Diffusion coefficient of an exclusion process with neighbour-dependent hopping

Each site of an infinite chain is empty (0) or holds a particle (1). Strings of adjacent sites change at these rates:
0100 ⇌ 0010: 1 both ways
0101 ⇌ 0011: 10 both ways
1100 ⇌ 1010: 10 both ways
In equilibrium the sites are independent, and 0, 1 have probabilities 1/3, 2/3. Particles are conserved, so there is no gap: if nothing else is conserved, hydrodynamics predicts that a wave of small wave number k relaxes at the rate Dk². Bound the Green–Kubo coefficient D.

Bounds are rounded outwards (lower ones down, upper ones up). Percentages come from the printed bounds, and the one after “at least” is rounded down.

The density is 2/3, and the particle number's variance per site is χ = 2/9. By the Varadhan–Spohn formula, Dχ is the infimum of ΣPc(d + δG)². The sum is over the forward moves, of probability P, rate c and particle displacement d, and δG is the change in any weighted count G of local patterns. G = 0 gives Dχ ≤ (2/81) + (4/81)(10) + (4/81)(10) = 82/81, so D ≤ 41/9.

Upper bounds. Let N count a pattern, with * for any site. Scaling one count optimally removes b²/A, where b = ΣPc·d·δG and A = ΣPc·δG². For G = N(1*11) − N(11*1), the flux Pc splits by (d, δG) as (1, −1): 3200/6561, (1, 0): 3010/6561, (1, 1): 400/6561, (1, 2): 32/6561. The distinct gains from a pattern of up to 4 sites that contains no 0, alone or less its mirror image:
G | b | A | D ≤
N(1*11) | −152/729 | 824/2187 | 4.037
N(1*11) − N(11*1) | −304/729 | 3728/6561 | 3.179

Lower bounds. Take other reversible rates a, of either sign, on the same moves, such that forward minus backward rates in a window equal h(window less its last site) − h(window less its first). Then ΣPa·δG = 0 for every G, and Cauchy–Schwarz gives Dχ ≥ (ΣPad)²/Σ(Pa²/c).
With each rule padded to 4 sites, take a = 2 for 0100→0010, 1 for 0101→0011, 1 for 1100→1010. Then h = 2[*1*] − [*11] + [1*1] − [11*], where brackets test a pattern. So Dχ ≥ (4/27)²/(44/405), and D ≥ 10/11.
With each rule padded to 6 sites, take a = −2 for 001000→000100, 2 for 001001→000101, 2 for 101000→100100, 6 for 101001→100101, 1 for 001010→000110, 1 for 001011→000111, 5 for 101010→100110, 5 for 101011→100111, 1 for 011000→010100, 5 for 011001→010101, 1 for 111000→110100, 5 for 111001→110101. Then h = −2[**1**] + 4[**1*1] + 3[**11*] − 4[**111] − 4[*1**1] + [*1*1*] + 4[*1*11] + 3[*11**] − 4[*111*] − 4[1**1*] + 4[1*1**] + 4[11*1*] − 4[111**]. So Dχ ≥ (4/9)²/(2252/3645), and D ≥ 810/563.

Optimizing over all patterns, or all such rates, within a window:
sites | independent choices of a | D ≥ | D ≤ | seconds
2 | – | – | 4.556 | <0.01
3 | – | – | 4.556 | <0.01
4 | 1 | 0.9090 | 3.179 | <0.01
5 | – | – | 3.178 | 0.01
6 | 2 | 1.440 | 3.022 | 0.04
7 | – | – | 2.990 | 0.2
8 | 5 | 2.395 | 2.930 | 0.7
10 | 14 | 2.632 | – | 1

So 2.632 ≤ D ≤ 2.930, a width of 10% of the upper bound. The uncorrelated estimate G = 0 is too high by at least 55%. With the same rates at other densities (a on 8 sites, G on 7):
density | bound from G = 0 | D ≥ | D ≤
2/11 | 3.645 | 2.758 | 2.924
2/5 | 5.160 | 2.442 | 3.316
6/7 | 2.470 | 1.918 | 1.992
18/19 | 1.000 | 0.9152 | 0.9197